Can H₇⁶⁺ as a piece of the square lattice hold together at any size?

Nuclei 1–7, each of charge 1, are fixed in the xy plane at (0,0), (0,1), (0,2), (1,0), (1,2), (2,0) and (2,2), in units of a. An electron in ℝ³, at distances r₁, …, r₇ from them, has H = −½Δ − 1/r₁ − … − 1/r₇ in atomic units. Does its ground energy E(a), plus the nuclear repulsion, ever fall below hydrogen's −0.5? If the charges are multiplied by t, below which t* does some size fall under the scaled atom's −0.5t²?

Bounds are rounded outwards (lower ones down, upper ones up), with coefficients of −1/a² rounded up and sizes after "up to" rounded down. The gap comes from the printed bounds.

The point group C₂v makes the sites within {1,3}, {4,5} and {6,7} equivalent. The repulsion is u/a with u = 6/1 + 2/1.41 + 5/2 + 6/2.24 + 2/2.83, which with exact distances is between 13.3 and 13.4. So H₇⁶⁺ can be bound only where B = a(−0.5 − E) exceeds u.

Large a. For any vector field F, ‖∇ψ + Fψ‖² ≥ 0 shows that E is above the least value of W = potential + ½div F − ½F². Take F radial, of size Z(1 − r²/(0.5a)²), within 0.5a of each nucleus Z, and zero elsewhere. There the other charges Z′, at distances xa, attract by at most Φ/a + Gr/a², with Φ = Σ Z′/x and G = Σ Z′/(x(x − 0.5)). So W ≥ −Z²/2 − Φ/a − Gr/a² + (Z²r²/2 − 2Zr)/(0.5a)². Minimizing over r leaves −Z²/2 − Φ/a − (2 + 0.25G/Z)²/(0.5a²). Outside, W is harmonic, and it jumps up on leaving a sphere, so it is no lower. With exact distances and Φ and G rounded up, E is above the least of these:
site 1: Φ = 2/1 + 2/2 + 1/2.24 + 1/2.83 ≈ 3.81 and G = 2/(1×0.5) + 2/(2×1.5) + 1/(2.24×1.74) + 1/(2.83×2.33) ≈ 5.08, giving −0.5 − 3.81/a − 21.4/a²;
site 2: Φ = 2/1 + 2/1.41 + 2/2.24 ≈ 4.31 and G = 2/(1×0.5) + 2/(1.41×0.914) + 2/(2.24×1.74) ≈ 6.07, giving −0.5 − 4.31/a − 24.8/a²;
site 4: Φ = 2/1 + 1/1.41 + 1/2 + 2/2.24 ≈ 4.11 and G = 2/(1×0.5) + 1/(1.41×0.914) + 1/(2×1.5) + 2/(2.24×1.74) ≈ 5.63, giving −0.5 − 4.11/a − 23.3/a²;
site 6: Φ = 1/1 + 2/2 + 2/2.24 + 1/2.83 ≈ 3.25 and G = 1/(1×0.5) + 2/(2×1.5) + 2/(2.24×1.74) + 1/(2.83×2.33) ≈ 3.34, giving −0.5 − 3.25/a − 16.1/a².

Small a. E rises with a (Lieb–Simon) from the united atom's −24.5, so B ≤ u up to a = 13.3/24 ≥ 0.55. Birman–Schwinger floors carry that on. They keep 2 shells of Sturmians a site, and overstate the attraction by giving all later shells the next one's strength, 1/3:
E(0.55) ≥ −7.79 covers a ≤ 13.3/7.29, so up to 1.8.
E(1.8) ≥ −4.64 covers a ≤ 13.3/4.14, so up to 3.2.
From 3.2 on, the large-a formula gives B ≤ 12.1 ≤ 13.3. So no size of this H₇⁶⁺ is bound. With 1 shell the steps only get to 1.7. It takes 2 steps with 2 shells (30 ms) and 2 steps with 3 shells (40 ms).

Charges times t, at size a/t, have t² times the energy and t³ times the repulsion, so t* = sup B/u. (Below it the cluster beats one atom and bare nuclei, though it may still break up in other ways.) The floors below use 11 shells, or where starred Neumann bracketing with a sphere around each nucleus. Between rows E rises, and a²E lies above its chord, being a minimum of functions linear in a. That gives a ceiling on B throughout the stretch from the row before. The last column, from Gaussians, is uncertified.
a | E ≥ | B ≤ | B ≤, throughout | B ≈
0.5 | −7.977 | 3.74 | 3.99 | 3.74
1 | −4.828 | 4.33 | 4.33 | 4.33
1.5 | −3.519 | 4.53 | 4.53 | 4.52
2 | −2.797 | 4.60 | 4.60 | 4.58
2.5 | −2.341 | 4.61 | 4.62 | 4.58
3 | −2.028 | 4.59 | 4.61 | 4.55
4 | −1.639 | 4.56 | 4.61 | 4.45
5 | −1.424 | 4.62 | 4.63 | 4.37
6 | −1.306 | 4.84 | 4.84 | 4.33
8 | −1.193 | 5.55 | 5.55 | 4.32
10 | −1.149 | 6.49 | 6.49 | 4.31
12 | −1.022* | 6.27 | 6.49 | 4.31
Beyond 12, the large-a formula gives B ≤ 6.38. At a = 2 a Sturmian trial function has E ≤ −2.782, so B reaches 4.56. The ceiling 6.49 comes from 10 ≤ a ≤ 12, where B is really about 4.31, so most of the slack there is in the floors. So 4.56/13.4 ≤ t* ≤ 6.49/13.3, or t* is in [0.340, 0.488], a gap of 44% of the lower end.